13 repelling beads joined by 24 springs

Classical beads a to m move in three dimensions. Each of the springs ab, aj, al, am, bc, bi, bm, cd, cg, de, dg, dl, ef, ek, em, fg, fk, fl, gh, hi, hj, ij, il, jk has the energy r²/2, and each of the 78 pairs of beads adds 1/r³, r being their distance. Springs can cross. Enclose the lowest energy E₀.

Bounds are rounded outwards (lower ones down, upper ones up), the best c down, and energies in other dimensions up. Unless stated otherwise, gaps come from the printed bounds.

For any w > 0, 1/r³ ≥ m(w) − wr²/2 with m = (5/2)(w/3)^(3/5), and equality at w = 3/r⁵. Giving each pair a weight w leaves Σ m(w) plus a quadratic form in the positions, with the matrix Ω = L − L(w), where L is the springs' graph Laplacian and L(w) that of the weights. So Ω ⪰ 0 proves E₀ ≥ Σ m(w).

Equal weights. The degrees are 4, 4, 3, 4, 4, 4, 4, 3, 4, 4, 3, 4, 3, and det(λ − L) = λ(λ − 4)²(λ² − 7λ + 9)²(λ³ − 11λ² + 35λ − 32)(λ³ − 15λ² + 71λ − 104). Its lowest nonzero root, 1.6086, must cover the eigenvalue 13w of L(w), so w = 0.1237 (rounded down) and E₀ ≥ 28.78.

Paths. There are 24, 44, 10 pairs at graph distances D = 1, 2, 3. Try w = c/D⁵. By Cauchy–Schwarz a pair's r² is at most D times the sum of r² along a shortest path, so it loads each spring there by c/D⁴, shared equally among such paths. The loads, divided by c, are
bc em gh jk: 1 + 5/16 + (3/2)/81 = 1.331
aj bi de fg: 1 + (13/3)/16 + (5/3)/81 = 1.2914
al dl fl il: 1 + (13/3)/16 + 1/81 = 1.2832
bm cg ek hj: 1 + 3/16 + (5/3)/81 = 1.2081
am cd fk hi: 1 + 3/16 + (1/2)/81 = 1.1937
ab dg ef ij: 1 + (7/3)/16 + (7/6)/81 = 1.1602
Loads up to 1 keep Ω ⪰ 0, so c ≈ 0.7513. The unrounded c gives m ≈ 1.0893, 0.1362, 0.0403 and E₀ ≥ 32.53. Testing Ω directly allows c = 0.8489, for 35.01.

Free weights. E is convex in the Gram matrix of the beads, so its minimum in 12 dimensions is easy to find, and its unrounded distances give the best w, here rounded down.
pairs | D | r | w | m | r in 3D
ab dg ef ij | 1 | 1.320 | 0.747 | 1.0856 | 1.33
aj bi de fg | 1 | 1.417 | 0.525 | 0.8785 | 1.43
al dl fl il | 1 | 1.413 | 0.533 | 0.8866 | 1.33
am cd fk hi | 1 | 1.291 | 0.837 | 1.1623 | 1.28
bc em gh jk | 1 | 1.421 | 0.518 | 0.8715 | 1.49
bm cg ek hj | 1 | 1.372 | 0.618 | 0.9689 | 1.44
ac dh fm ik | 2 | 2.424 | 0.0358 | 0.1754 | 2.50
ad af di fi | 2 | 2.234 | 0.0538 | 0.2239 | 2.44
ae bd fj gi | 2 | 1.921 | 0.114 | 0.3514 | 2.01
ah cf dk im | 2 | 2.364 | 0.0406 | 0.1891 | 2.40
ai df | 2 | 1.505 | 0.388 | 0.7328 | 1.51
ak ci dm fh | 2 | 1.983 | 0.0977 | 0.3203 | 1.95
be bg ej gj | 2 | 2.184 | 0.0603 | 0.2398 | 2.38
bh ce gk jm | 2 | 2.209 | 0.057 | 0.2318 | 2.49
bj eg | 2 | 1.978 | 0.099 | 0.3229 | 2.27
bl el gl jl | 2 | 1.793 | 0.161 | 0.4323 | 1.44
ch cm hk km | 2 | 2.156 | 0.0643 | 0.2492 | 2.32
cl hl kl lm | 2 | 2.044 | 0.0841 | 0.2928 | 1.61
ag bf dj ei | 3 | 2.580 | 0.0262 | 0.1454 | 2.73
bk cj eh gm | 3 | 2.631 | 0.0237 | 0.1369 | 2.85
ck hm | 3 | 2.907 | 0.0144 | 0.1016 | 3.17
Ω has the diagonal 0.548, 0.991, 0.545, 0.548, 0.991, 0.548, 0.991, 0.545, 0.548, 0.991, 0.545, 0.888, 0.545, and exact elimination finds only the positive pivots 0.548, 0.874, 0.295, 0.492, 0.463, 0.194, 0.214, 0.02, 0.04, 0.01, 0.003, 0.002. So E₀ ≥ 37.68. Weights of 14 digits (0.02 s) give 37.70, and with the best of 150 descents in 3D,
37.70 ≤ E₀ ≤ 38.50.

Relative to the upper bound, the gap is 25% with equal weights, 16% with paths, 9.1% with the best c and 2.1% with free weights. The relaxed optimum spans 4 dimensions (numerically), with Σx² = 7.31, 7.31, 7.10, 2.27 along its principal axes. The trial has Σx² = 8.74, 8.74, 8.24. Of the gap, from unrounded values, 2.8% is the quadratic form Ω, and the tangents lose 97.2%, led by the rows of bl (36.2%), cl (28.3%) and bh (4.8%). The best energies found in 1D (121.93) and in 2D (47.53) obey the same bound.